Zero-point energy of ⁹Be²⁰⁸Pb from local energies

The ³Σ⁻ state of ⁹Be²⁰⁸Pb, not rotating and with electron spin ignored, is modelled in cm⁻¹ on the whole line by

H = −7.806 d²/dx² + V, V = 4756y² + 1260y³ + 290y⁴, y = 1 − e⁻ˣ < 1.

Here x = 2(r − 2.449) for a bond length r in Å, and the reduced mass 8.6379 u gives the kinetic coefficient K = 7.806. V was fitted to CCSD(T)/def2-TZVPP energies from 2.09 to 3.06 Å (rms error 1 cm⁻¹ about its unrounded minimum) and made to keep a single well outside that range; the rounded numbers define H.

Enclose the lowest eigenvalue E₀, and test the spectroscopic formulas for ⁹Be²⁰⁸Pb against it. All claims are about this model, not about experiment.

Bounds, including any figure marked "at least", are rounded outwards (lower ones down, upper ones up). Slacks and percentages come from the printed numbers.

Expanding, V = 4756(x² − 0.7351x³ + 0.2469x⁴ + …). Perturbation theory then gives levels Y₀₀ + ωₑ(v + ½) − ωₑxₑ(v + ½)², with ωₑ = 2√(7.806·4756) = 385.35872, ωₑxₑ = 5.01726 and Dunham's constant Y₀₀ = −0.19986.

A Morse curve D(y − η)² has levels (2v + 1)√(KD)(1 − η) − K(v + ½)². With D = 3418.6 and η = −0.01, V minus that curve is about −0.34186 − 68.372y + 1337.4y² + 1260y³ + 290y⁴, which is at least −1.2 (lowest at y = 0.025). So

E₀ ≥ √(7.806·3418.6)·1.01 − 7.806/4 − 1.2 ≥ 161.8.

For A = d/dx + W(y), H = K A†A + U with U = V − KW² + K(1 − y)dW/dy, so E₀ ≥ min U. A linear W repeats the Morse comparison. A term wy² in W would cancel the 1260y³ at w ≈ 3.28, and keeps U bounded below for |w| < √(290/7.806) = 6.10. Take

W = −0.3672 + 24.62y + 3.26y²,
U ≈ 191.131 − 0.1489y − 7.77y² + 6.962y³ + 207y⁴.

U has minima 191.060 at y = −0.146 and 191.055 at y = 0.130, so E₀ ≥ 191.05. That removes 99% of the Morse bound's slack. It is still 0.18 under the best upper bound below, 191.230720. In an uncertified grid solution the discarded K⟨A†A⟩ accounts for 0.00056 cm⁻¹, and the rest is the mean of U above the bound.

From above, take φ = exp(−24.3x − 24.6e⁻ˣ). Integrating by parts, 49.2⟨yⁿ⁺¹⟩ = (0.6 − n)⟨yⁿ⟩ + n⟨yⁿ⁻¹⟩, so ⟨y⟩ = 0.01220, ⟨y²⟩ = 0.0202261, ⟨y³⟩ = −7.980×10⁻⁵ and ⟨y⁴⟩ = 0.001237. The kinetic energy is 7.806·24.3/2, and

E₀ ≤ ⟨H⟩ ≈ 94.8429 + 96.1951 − 0.1005 + 0.3588, at most 191.297.

The local energy Hφ/φ ≈ 191.33 − 76.81y + 32.12y² + 1260y³ + 290y⁴ has variance σ² = 76.289. Also V ≥ 3480(y + 0.03)² − 12, which puts E₁ above 479.7. Temple's inequality, E₀ ≥ ⟨H⟩ − σ²/(E₁ − ⟨H⟩), then lowers ⟨H⟩ by 76.289/(479.7 − 191.297) ≈ 0.2645, to E₀ ≥ 191.031.

Now multiply φ by a polynomial F(y). Any positive ψ gives Barta's bound E₀ ≥ min Hψ/ψ, which is the factorization with W = −ψ′/ψ; a linear program chooses F for it. Temple's bound uses the F of lowest energy (Ritz's). Each slack is the distance below 191.230720, relative to the anharmonic shift |E₀ − ωₑ/2| = 1.45.

degree ≤ | Barta | slack | Temple | slack | Ritz (upper) | time
0 | −10120.3 | 711000% | 191.031 | 14% | 191.297 | 300 ms
2 | −4246.8 | 306000% | 191.04 | 13% | 191.295 | 400 ms
4 | −951.7 | 78800% | 191.2283 | 0.17% | 191.23110 | 500 ms
6 | 188.5 | 188% | 191.230704 | 0.0011% | 191.230722 | 600 ms
8 | 191.220 | 0.74% | 191.230717 | 0.00021% | 191.230720 | 1.7 s

Barta's certificate for degree ≤ 6 is F = 1 + 0.069y + 0.085y² − 1.001y³ + 1.259y⁴ + 2.4497y⁵ + 1.0998y⁶. Its local energy dips to 189.09 at y = −2.988, 188.85 at y = −1.134, 188.60 at y = −0.149 and 188.63 at y = 0.138, while φ has an rms width of 0.14 in y. Sturm's theorem shows that neither F nor (H − 188.5)(Fφ)/φ has a root with y ≤ 1.

Barta's bound passes Temple's for φ alone at degree 8. For ⁹Be²⁰⁸Pb the best enclosure is 191.230717 ≤ E₀ ≤ 191.230720 cm⁻¹. Hence ωₑ/2 = 192.68 is too high by at least 1.4, ωₑ/2 − ωₑxₑ/4 = 191.425 is too high by at least 0.19 and ωₑ/2 − ωₑxₑ/4 + Y₀₀ = 191.22519 is too low by at least 0.0055.

Gaps and ratios use the printed bounds unless stated. Intermediate decimals and uncertified values are each rounded from full precision, but the tested formulas use the printed constants. The final lower bound is the table's at degree 8, and the worked certificates are lower rungs.